Exactly solvable pieces for the spin-1/2 Heisenberg model on a 2/7-depleted simple cubic lattice, J = (1, −1/2, 1/2, −1/3)

Spins 1/2 sit on an infinite simple cubic lattice with 2/7 of its sites removed. Its 3D cell has five sites (A1, A2, B1, B2, C), and B2(1,0,0) is B2 shifted by (1,0,0) cells. Each cell's ten bonds form four symmetry classes:
class 1, J₁ = 1: A1–B2, A1–B2(1,0,0), A2–B1, A2–B1(−1,0,0) (making chains)
class 2, J₂ = −1/2: A1–A2(0,−1,0), A1–A2(1,−1,0) (making chains)
class 3, J₃ = 1/2: B1–C, B2–C(0,−1,1) (making three-site paths)
class 4, J₄ = −1/3: A1–B1, A2–B2 (making dimers)
H = Σ J Sᵢ·Sⱼ counts each bond once, with ħ = 1. Bound the ground-state energy per site, e.

Decimal bounds are rounded outwards (lower ones down, upper ones up). Gaps and percentages come from the printed numbers.

Let cₖ be the mean of ⟨S·S⟩ over class k. The classes have 4/5, 2/5, 2/5 and 2/5 bonds per site, so e = (4/5)c₁ − (1/5)c₂ + (1/5)c₃ − (2/15)c₄. An operator inequality on a small piece, averaged over its symmetry copies, constrains c₁, c₂, c₃ and c₄ in any state. Minimizing e under such constraints gives a lower bound. A piece's sites are numbered as listed, and a sum of spins shares its letter with its quantum number.

Single bonds allow −3/4 ≤ c₁, c₂, c₃, c₄ ≤ 1/4, so e ≥ −5/6, with the optimum c = (−3/4, 1/4, −3/4, 1/4).

Stars.
(a) On the two-arm star {A1, B2, B2(1,0,0)}, K = S₂+S₃ and T = S₁+K give S₁·K = (1/2)T(T+1) − (1/2)K(K+1) − 3/8, with minimum −1 at (K, T) = (1, 1/2) (next 0 at (0, 1/2), then 1/2 at (1, 3/2)). Its two bonds of class 1 give 2c₁ ≥ −1, which the last optimum's −3/2 violates.
(b) On the three-arm star {B1, A2, C, A2(1,0,0)}, K = S₂+S₃+S₄ and T = S₁+K give S₁·K = (1/2)T(T+1) − (1/2)K(K+1) − 3/8, with minimum −5/4 at (K, T) = (3/2, 1) (next −3/4 at (1/2, 0), then 1/4 at (1/2, 1)). Its bonds 1–2, 1–4 (class 1) and 1–3 (class 3) give 2c₁ + c₃ ≥ −5/4, which the last optimum's −9/4 violates.
By c₂ ≤ 1/4, c₄ ≤ 1/4, (a) and (b), e = (1/5)(−c₂) + (2/15)(−c₄) + (1/5)(2c₁) + (1/5)(2c₁ + c₃) ≥ −1/20 − 1/30 − 1/5 − 1/4 = −8/15, now at c = (−1/2, 1/4, −1/4, 1/4).

Complete multipartite pieces gain nothing, as c = (−1/2, 1/4, −1/4, 1/4) still satisfies both inequalities kept for these pieces: 2c₁ + 2c₄ ≥ −2, from equal weights on the square {A1, A2, B1, B2} (opposite corners first); and 2c₁ + 2c₂ ≥ −2, from equal weights on the square {A1, A1(1,0,0), B2(1,0,0), A2(1,−1,0)} (opposite corners first).

Trial states give upper bounds.
Put A2, B2 and C down and A1 and B1 up, reversing with each step along the second axis. Then 4 of 4, 0 of 2, 2 of 2 and 0 of 2 bonds are antiparallel, so c = (−1/4, 1/4, −1/4, 1/4) and e ≤ −1/3 < −0.3333.
On each antiparallel bond, with i up and j down, now apply exp(−2iθ SˣᵢSʸⱼ), and write s = sin θ, u = cos θ. These gates commute, and a partner of spin S shortens a site's mean spin by u^(2S). Summing 2S over a site's partners gives m = 2 (A1, A2, C) and 3 (B1, B2). With g = uᵐ⁻¹, a gated bond's ⟨S·S⟩ is multiplied by gᵢgⱼ + s(gᵢ + gⱼ), and any other's by u^(2S) for each partner that its ends don't share:
  c₁ = −(1/4)u³ − (1/4)su − (1/4)su²
  c₂ = (1/4)u⁴
  c₃ = −(1/4)u³ − (1/4)su − (1/4)su²
  c₄ = (1/4)u⁵
At s = 0.35, c ≈ (−0.3642, 0.1925, −0.3642, 0.1803) and e ≤ −0.4267.
Or isolate the bonds {A1, B2} and {A2, B1}, repeated in every cell, and leave the other spin unpolarized. Rotation-averaged ground states make all other bonds vanish. So e ≤ (−2 × 3/4)/5 = −3/10 = −0.3.

Each row keeps the pieces above it, except in the last column. Gaps run from the exact fractions above to the −0.4267 of the gated state, relative to its magnitude.
pieces added | inequalities kept for these pieces (the strongest for each left side) | e ≥ | gap | e ≥ from these and single bonds
single bonds | 8 | −0.8334 | 95% | −0.8334
stars | 19 | −0.5334 | 25% | −0.5334
complete multipartite pieces | 2 | −0.5334 | 25% | −0.8334
Of the inequalities kept in all rows together, 17 aren't printed above, as no bound in the table needs them.

So −0.5334 ≤ e ≤ −0.4267. The gated state leaves slack 0.0575 in c₂ ≤ 1/4, 0.0697 in c₄ ≤ 1/4, 0.2716 in (a) and 0.1574 in (b). Multiplied by 1/5, 2/15, 1/5 and 1/5, that is 11%, 9%, 51% and 30% of the gap of 0.1067 (101% in all, owing to rounding). With e ≤ −0.4267, single bonds and the lettered inequalities force −0.500 ≤ c₁ ≤ −0.241; c₂ ≥ −0.284; c₄ ≥ −0.550.